Handy–Bessis bounds for the potential 0.5/r³ + 0.25r − 2r³ + 2r⁴ (two dimensions, ℓ = 0)

A particle in two dimensions has H = ½p² + V(r), with V = 0.5/r³ + 0.25r − 2r³ + 2r⁴ and ħ = m = 1. Its angular momentum is ℓ = 0. Bound the lowest level of this sector, E₀.

Bounds, including derived ones, are rounded outwards (lower ones down, upper ones up). Widths and widening factors come from the printed numbers.

The reduced radial function u obeys −0.5u″ + Uu = Eu, with U = 0.5r⁻³ − 0.125r⁻² + 0.25r − 2r³ + 2r⁴, and vanishes at the origin faster than any power. The lowest state has no node, so μₜ = ∫rᵗu dr are the moments of a positive measure. For a test function h, (H − E)h = R with
  R = −0.5h″ + (2r⁴ − 2r³ + 0.25r − 0.125r⁻² + 0.5r⁻³ − E)h.
At E = E₀, ∫Ru dr = 0. Taking h = rᵗ for any integer t gives
  2μₜ₊₄ − 2μₜ₊₃ + 0.25μₜ₊₁ − Eμₜ − 0.125(2t − 1)²μₜ₋₂ + 0.5μₜ₋₃ = 0
With μ₀ = 1, in terms of E, μ₁, μ₋₁, μ₂, μ₋₂, μ₃ and μ₋₃,
  μ₄ = (8E − 2μ₁ + μ₋₂ + 16μ₃ − 4μ₋₃)/16
  μ₋₄ = −0.5 + 2Eμ₋₁ + 4μ₂ − 4μ₃ + 2.25μ₋₃
  μ₅ = (8E − 2μ₁ + 8Eμ₁ + μ₋₁ − 2μ₂ − 3μ₋₂ + 16μ₃ − 4μ₋₃)/16
  μ₋₅ = (−50 + 64μ₁ − 8μ₋₁ + 200Eμ₋₁ + 336μ₂ + 32Eμ₋₂ − 400μ₃ + 225μ₋₃)/16

Their Hankel matrix must be positive, also when weighted by r. Where that fails, some h has R > 0, which the integral above forbids at E₀. The table has the best bounds found as more moments are used, each with an exactly checked h. Diagonalization guides the search for E. The interval's width is relative to the first excitation energy in this sector, E₁ − E₀ ≈ 5.92.

moments | matrix size | E₀ | width | seconds
r⁻⁵ to r³ | 5 | ≥ −0.9 | — | 0.03
r⁻⁶ to r⁴ | 6 | ≥ 0.8 | — | 0.03
r⁻⁷ to r⁵ | 7 | ≥ 0.9 | — | 0.05
r⁻⁸ to r⁶ | 8 | ≥ 1.0 | — | 0.06
r⁻⁹ to r⁷ | 9 | [2.4, 100.9] | 17 | 0.1
r⁻¹¹ to r⁹ | 11 | [2.6, 3.49] | 0.15 | 0.1
r⁻¹³ to r¹¹ | 13 | [3.17, 3.43] | 0.044 | 0.2
r⁻¹⁵ to r¹³ | 15 | [3.183, 3.237] | 0.0091 | 0.3
r⁻¹⁷ to r¹⁵ | 17 | [3.2236, 3.236] | 0.0021 | 0.4
r⁻²¹ to r¹⁹ | 21 | [3.22578, 3.22631] | 9.0×10⁻⁵ | 0.7

With moments from r⁻¹³ to r¹¹: leaving out the matrix weighted by r widens the interval to [2.3, 7.2], by a factor of 19.

Let E* be the lowest level for ℓ = 1. With test functions h,
  R = −0.5h″ + (2r⁴ − 2r³ + 0.25r + 0.375r⁻² + 0.5r⁻³ − E)h
  2μₜ₊₄ − 2μₜ₊₃ + 0.25μₜ₊₁ − Eμₜ − 0.125(2t + 1)(2t − 3)μₜ₋₂ + 0.5μₜ₋₃ = 0
  μ₄ = (8E − 2μ₁ − 3μ₋₂ + 16μ₃ − 4μ₋₃)/16
  μ₋₄ = −0.5 + 2Eμ₋₁ + 4μ₂ − 4μ₃ + 1.25μ₋₃
  μ₅ = (8E − 2μ₁ + 8Eμ₁ − 3μ₋₁ − 2μ₂ − 7μ₋₂ + 16μ₃ − 4μ₋₃)/16
Moments from r⁻²¹ to r¹⁹ put E* in [3.83839, 3.8391], and E* − E₀ in [0.61208, 0.61332].